Cutting a C₁₄H₁₄ hydrocarbon with one hexagon into fragments: lower bounds in the extended Hubbard model

The molecule is C₁₄H₁₄, with the SMILES C=CC(=C)C(=C)C1=CC(=C)C=CC1=C. Its 14 carbons, numbered in that order, have one π orbital each, and the 14 bonds are 1–2–3–4, 5–6, 7–8–9–10, 11–12–13–14, 3–5, 5–7, 7–13 and 9–11. The Hamiltonian is H = −Σ tᵢⱼhᵢⱼ + U Σ nᵢ↑nᵢ↓ + V Σ (nᵢ − 1)(nⱼ − 1), where hᵢⱼ = Σσ (c†ᵢσ cⱼσ + h.c.) hops along a bond. The hopping tᵢⱼ is 0.9 on 2–3, 3–5, 5–7, 7–13, 8–9, 9–11 and 12–13, and 1.1 on the other bonds, with U = 6 and V = 1 on the bonds.

We bound E₀, the lowest energy of this finite lattice model with 14 π electrons, using interacting pieces of at most six atoms.

Bounds are rounded outwards (lower ones down, upper ones up, after a tiny safety margin that can shift even round values). Gaps and percentages come from the printed numbers.

From above, the best determinant found, which breaks spin symmetry with |n↑ − n↓| up to 0.91, gives −5.355 and a matrix-product state of bond dimension 200 gives E₀ ≤ −7.078, with a hopping energy of −12.4. For a lower bound, put xᵢ = nᵢ − 1 and qᵢ = xᵢ²/2. Since Σxᵢ = 0, the on-site terms equal 6Σqᵢ. If H is cut into pieces, E₀ is at least the sum of their lowest eigenvalues, each taken over all electron numbers N and spins S (Anderson's bound).

Start with the bonds. Each term is shared equally among those of the 14 pieces that contain it. Like pieces share a row.

piece | how many | N, S | energy ≥
−1.1h₁₂ + 6q₁ + 3q₂ + x₁x₂ | 1 | 2, 0 | −1.06114
−0.9h₂₃ + 3q₂ + 2q₃ + x₂x₃ | 4 | 2, 0 | −1.20001
−1.1h₃₄ + 2q₃ + 6q₄ + x₃x₄ | 4 | 2, 0 | −1.16271
−0.9h₃₅ + 2(q₃ + q₅) + x₃x₅ | 3 | 2, 0 | −1.36816
−1.1h₇₈ + 2q₇ + 3q₈ + x₇x₈ | 1 | 2, 0 | −1.57433
−1.1h₁₁,₁₂ + 3(q₁₁ + q₁₂) + x₁₁x₁₂ | 1 | 2, 0 | −1.41661

So E₀ ≥ −1.06114 − 4×1.20001 − 4×1.16271 − 3×1.36816 − 1.57433 − 1.41661 = −17.60744. The pieces' ground states disagree: ⟨q₃⟩ is 0.109 in {3, 4} but 0.183 in {3, 5} (the trial state has 0.087). Moving a little of a term to the piece where it contributes the higher energy raises the sum.

The next table tunes the shares, then adds a free-electron piece that spans the whole graph (its minimum is −Σ|one-electron levels|), and then lets overlapping pieces trade terms Sᵢ·Sⱼ, xᵢxⱼ and longer hops that cancel in the sum. A piece that lies inside a larger one is dropped. A linking piece is a bond that those rings miss, with its neighbours if that makes at most six.

pieces | how many | atoms in each | equal | tuned | free piece | trades | gap/hopping energy | seconds
bonds | 14 | 2 | −17.608 | −17.305 | −13.448 | −13.448 | 51% | 3.3
stars (an atom and its neighbours) | 9 | 3–4 | −9.950 | −7.710 | −7.710 | −7.703 | 5.0% | 4.1
connected triples | 19 | 3 | −11.549 | −9.293 | −9.292 | −9.261 | 18% | 7.2
hexagons with linking pieces | 6 | 4–6 | −9.482 | −7.512 | −7.512 | −7.439 | 2.9% | 27
connected sets of four | 28 | 4 | −11.044 | −7.662 | −7.662 | −7.538 | 3.7% | 35
bonds with all their neighbours | 9 | 4–6 | −9.369 | −7.401 | −7.401 | −7.339 | 2.1% | 36

For the bonds with all their neighbours, the three steps remove 86%, 0% and 3% of the equal shares' gap.

Here is a whole certificate on the bonds with all their neighbours, with the shares from the column “tuned” rounded. A piece's slack is its mean in the trial state less its bound.

piece | copies | N, S | energy ≥ | slack
−1.1h₁₂ − 0.85h₂₃ − 0.93h₃₄ − 0.42h₃₅ + 6q₁ + 5.98q₂ + 5.21(q₃ + q₄) − 0.05q₅ + x₁x₂ + 0.93x₂x₃ + 0.96x₃x₄ + 0.4x₃x₅ | 1 | 5, 1/2 | −1.804 | 0.009
−0.05h₂₃ − 0.17h₃₄ − 0.15h₃₅ − 0.21h₅₆ − 0.1h₅₇ + 0.02q₂ + 0.83q₃ + 0.79q₄ + 1.27q₅ + 1.2q₆ − 0.02q₇ + 0.07x₂x₃ + 0.04x₃x₄ + 0.23x₃x₅ + 0.28x₅x₆ + 0.05x₅x₇ | 1 | 5, 1/2 or 7, 1/2 | −0.353 | 0.009
−0.33h₃₅ − 0.89h₅₆ − 0.63h₅₇ − 0.31h₇₈ − 0.17h₇,₁₃ − 0.04q₃ + 4.75q₅ + 4.8q₆ + 3.37q₇ + 0.34q₈ + 0.09q₁₃ + 0.37x₃x₅ + 0.72x₅x₆ + 0.59x₅x₇ + 0.46x₇x₈ + 0.5x₇x₁₃ | 1 | 6, 0 | −1.176 | 0.063
−0.16h₅₇ − 0.53h₇₈ − 0.18h₇,₁₃ − 0.08h₈₉ + 0.03q₅ + 2.5q₇ + 2.41q₈ + 0.15q₉ + 0.04q₁₃ + 0.33x₅x₇ + 0.04x₇x₈ + 0.3x₇x₁₃ + 0.57x₈x₉ | 1 | 4, 0 or 6, 0 | −0.508 | 0.062
−0.01h₅₇ − 0.02(h₇₈ + h₁₂,₁₃) − 0.03(h₇,₁₃ + h₁₃,₁₄) + 0.18(q₇ + q₁₃) + 0.02q₈ + 0.19q₁₄ + 0.03(x₅x₇ + x₇x₁₃ + x₁₃x₁₄) + 0.02x₇x₈ | 1 | 5, 1/2 or 7, 1/2 | −0.058 | 0.007
−0.24h₇₈ − 0.45h₈₉ − 0.46h₉,₁₀ − 0.21h₉,₁₁ + 0.06q₇ + 3.3q₈ + 2.24q₉ + 2.4q₁₀ − 0.03q₁₁ + 0.48(x₇x₈ + x₈x₉) + 0.26x₉x₁₀ + 0.01x₉x₁₁ | 1 | 5, 1/2 | −0.709 | 0.050
−0.52h₇,₁₃ − 0.55h₁₁,₁₂ − 0.88h₁₂,₁₃ − 1.07h₁₃,₁₄ − 0.09q₇ + 0.34q₁₁ + 5.5q₁₂ + 5.69q₁₃ + 5.81q₁₄ + 0.17x₇x₁₃ + 0.42x₁₁x₁₂ + x₁₂x₁₃ + 0.97x₁₃x₁₄ | 1 | 4, 0 or 6, 0 | −1.605 | 0.066
−0.37h₈₉ − 0.64h₉,₁₀ − 0.69h₉,₁₁ − 0.55h₁₁,₁₂ − 0.07q₈ + 3.61q₉ + 3.6q₁₀ + 5.66q₁₁ + 0.48q₁₂ − 0.05x₈x₉ + 0.74x₉x₁₀ + 0.98x₉x₁₁ + 0.58x₁₁x₁₂ | 1 | 5, 1/2 | −1.203 | 0.067
0.03q₁₁ + 0.02q₁₂ + 0.01x₉x₁₁ | 1 | tie, 2 to 4 electrons | −0.001 | 0.004

So E₀ ≥ −1.804 − 0.353 − 1.176 − 0.508 − 0.058 − 0.709 − 1.605 − 1.203 − 0.001 = −7.417. The slacks add up to 0.337, which is this certificate's gap up to rounding, and 20% of that lies in the piece on {8, 9, 10, 11, 12}. The best entry in the table of all the cuts gives −7.339 ≤ E₀ ≤ −7.078.